Bound states of a network with eight attractive vertices and one lead

The wires are CF of length 1; AB, AD, DE, DG, EH of length 2; AC, BG of length 3. A half-infinite lead starts at A. A continuous ψ has the energy ∫ψ′² + Σαψ(vertex)², with α = −2 at A, B, C and H; α = −1 at D, E, F and G. Count the levels λ = −κ² below the continuum, and bound them.

Bounds on λ and κ are rounded outwards (lower ones down, upper ones up), and for the supersolution κ coth κℓ is rounded down and κ/sinh κℓ up. Percentages and factors come from the printed bounds, and are rounded up.

For given vertex values, named after the vertices, the least energy is approached with ψ linear on the wires and nearly constant on the leads:

−2A²/3 − 7B²/6 − 2C²/3 + D²/2 − G²/6 − 3H²/2 − AB − 2AC/3 − AD − 2BG/3 − 2CF − DE − DG − EH
= −(3/2)(H + E/3)² + (1/6)(E − 3D)² − (7/6)(B + 3A/7 + 2G/7)² − (2/3)(C + A/2 + 3F/2)² + (3/2)(F + A/3)² − (19/42)(A + 21D/19 − 6G/19)² − (17/38)(D + 25G/17)² + (16/17)G².

With five negative squares, there are exactly five negative levels.

Cutting every wire at its midpoint lowers all levels, and forcing ψ = 0 at a vertex's neighbours raises the lowest. Either way, each attractive vertex is left at the centre of a star, whose κ solves one equation.

vertex | cut star | pinned star
A | κ[1 + 2 tanh(κ) + tanh(3κ/2)] = 2, κ ≤ 0.679 | κ[1 + 2 coth(2κ) + coth(3κ)] = 2, κ ≥ 0.367
B | κ[tanh(κ) + tanh(3κ/2)] = 2, κ ≤ 1.142 | κ[coth(2κ) + coth(3κ)] = 2, κ ≥ 0.977
C | κ[tanh(κ/2) + tanh(3κ/2)] = 2, κ ≤ 1.304 | κ[coth(κ) + coth(3κ)] = 2, κ ≥ 0.787
D | κ[3 tanh(κ)] = 1, κ ≤ 0.612 | unbound: Σ1/ℓ = 3/2 ≥ 1
E | κ[2 tanh(κ)] = 1, κ ≤ 0.772 | unbound: Σ1/ℓ = 1 ≥ 1
F | κ[tanh(κ/2)] = 1, κ ≤ 1.544 | unbound: Σ1/ℓ = 1 ≥ 1
G | κ[tanh(κ) + tanh(3κ/2)] = 1, κ ≤ 0.714 | κ[coth(2κ) + coth(3κ)] = 1, κ ≥ 0.323
H | κ[tanh(κ)] = 2, κ ≤ 2.066 | κ[coth(2κ)] = 2, κ ≥ 1.99

So −4.27 ≤ λ₁ ≤ −3.96.

For given vertex values, the least energy plus κ²∫ψ² is a quadratic form. Its matrix Q has the diagonal α + κ×(leads) + Σκ coth κℓ and the off-diagonals −κ/sinh κℓ. At κ = 2.01, (κ coth κℓ, κ/sinh κℓ) is (2.083, 0.549) for ℓ = 1; (2.011, 0.073) for ℓ = 2; (2.010, 0.010) for ℓ = 3. Rounded down and applied to (1, 1, 1, 1, 1, 1, 1, 20), Q gives

A: 6.042×1 − 0.073×(1 + 1) − 0.010×1 = 5.886
B: 2.021×1 − 0.073×1 − 0.010×1 = 1.938
C: 2.093×1 − 0.010×1 − 0.549×1 = 1.534
D: 5.033×1 − 0.073×(1 + 1 + 1) = 4.814
E: 3.022×1 − 0.073×(1 + 20) = 1.489
F: 1.083×1 − 0.549×1 = 0.534
G: 3.021×1 − 0.010×1 − 0.073×1 = 2.938
H: 0.011×20 − 0.073×1 = 0.147

Such a positive vector with no negative row (a supersolution) makes Q positive semidefinite, so λ₁ ≥ −4.0401. In general Q has one negative pivot for each level below −κ². Take the pivots from A to H.

At κ = 2.001 they are 6.01, 2.00, 2.08, 5.01, 3.00, 0.929, 3.00, 0.00055, and at 2 the negative one is H's −0.00045, so −4.0041 ≤ λ₁ ≤ −4.0000.
At κ = 1.387 they are 3.57, 0.777, 0.959, 3.18, 1.79, 0.0018, 1.77, −0.619, and at 1.386 the negative ones are F's −0.00040 and H's −0.62, so −1.9238 ≤ λ₂ ≤ −1.9209.
At κ = 1.003 they are 2.09, 0.012, 0.304, 1.96, 1.04, −2.08, 0.041, −1.04, and at 1.002 the negative ones are F's −2.1, G's −0.18 and H's −1.0, so −1.0061 ≤ λ₃ ≤ −1.0040.
At κ = 0.528 they are 0.449, −1.14, −0.409, 0.811, 0.131, 1.98, −0.152, 0.033, and at 0.527 the negative ones are B's −1.1, C's −0.41, G's −0.16 and H's −0.050, so −0.2788 ≤ λ₄ ≤ −0.2777.
At κ = 0.345 they are −0.056, 2.81, −1.00, 0.051, −4.04, 1.46, −9.2×10⁻⁵, 44.1, and at 0.344 the negative ones are A's −0.059, C's −1.0, E's −4.7, G's −0.0034 and H's −0.76, so −0.11903 ≤ λ₅ ≤ −0.11833.

Against those upper bounds, κ² of the deepest cut stars overstates the binding energies by at most 6.8%, 25%, 70%, a factor of 4.7 and a factor of 5.1, and the supersolution, with κ set just above the numerical ground state's, overstates the first by at most 1.1%.

With R the inverse of the zero-energy form's matrix, changing one α by −1/Rᵥᵥ makes that form singular, and a level passes through zero.

vertex | α | Rᵥᵥ | the count becomes
A | −2 | −15/16 | 4 for α ≥ −14/15 ≈ −0.933
B | −2 | −7/16 | 4 for α ≥ 2/7 ≈ 0.286
C | −2 | 0 | 5 for every α
D | −1 | 1/16 | 6 for α < −17
E | −1 | 105/16 | 6 for α < −121/105 ≈ −1.15
F | −1 | 9/16 | 6 for α < −25/9 ≈ −2.78
G | −1 | 17/16 | 6 for α < −33/17 ≈ −1.94
H | −2 | 1/16 | 6 for α < −18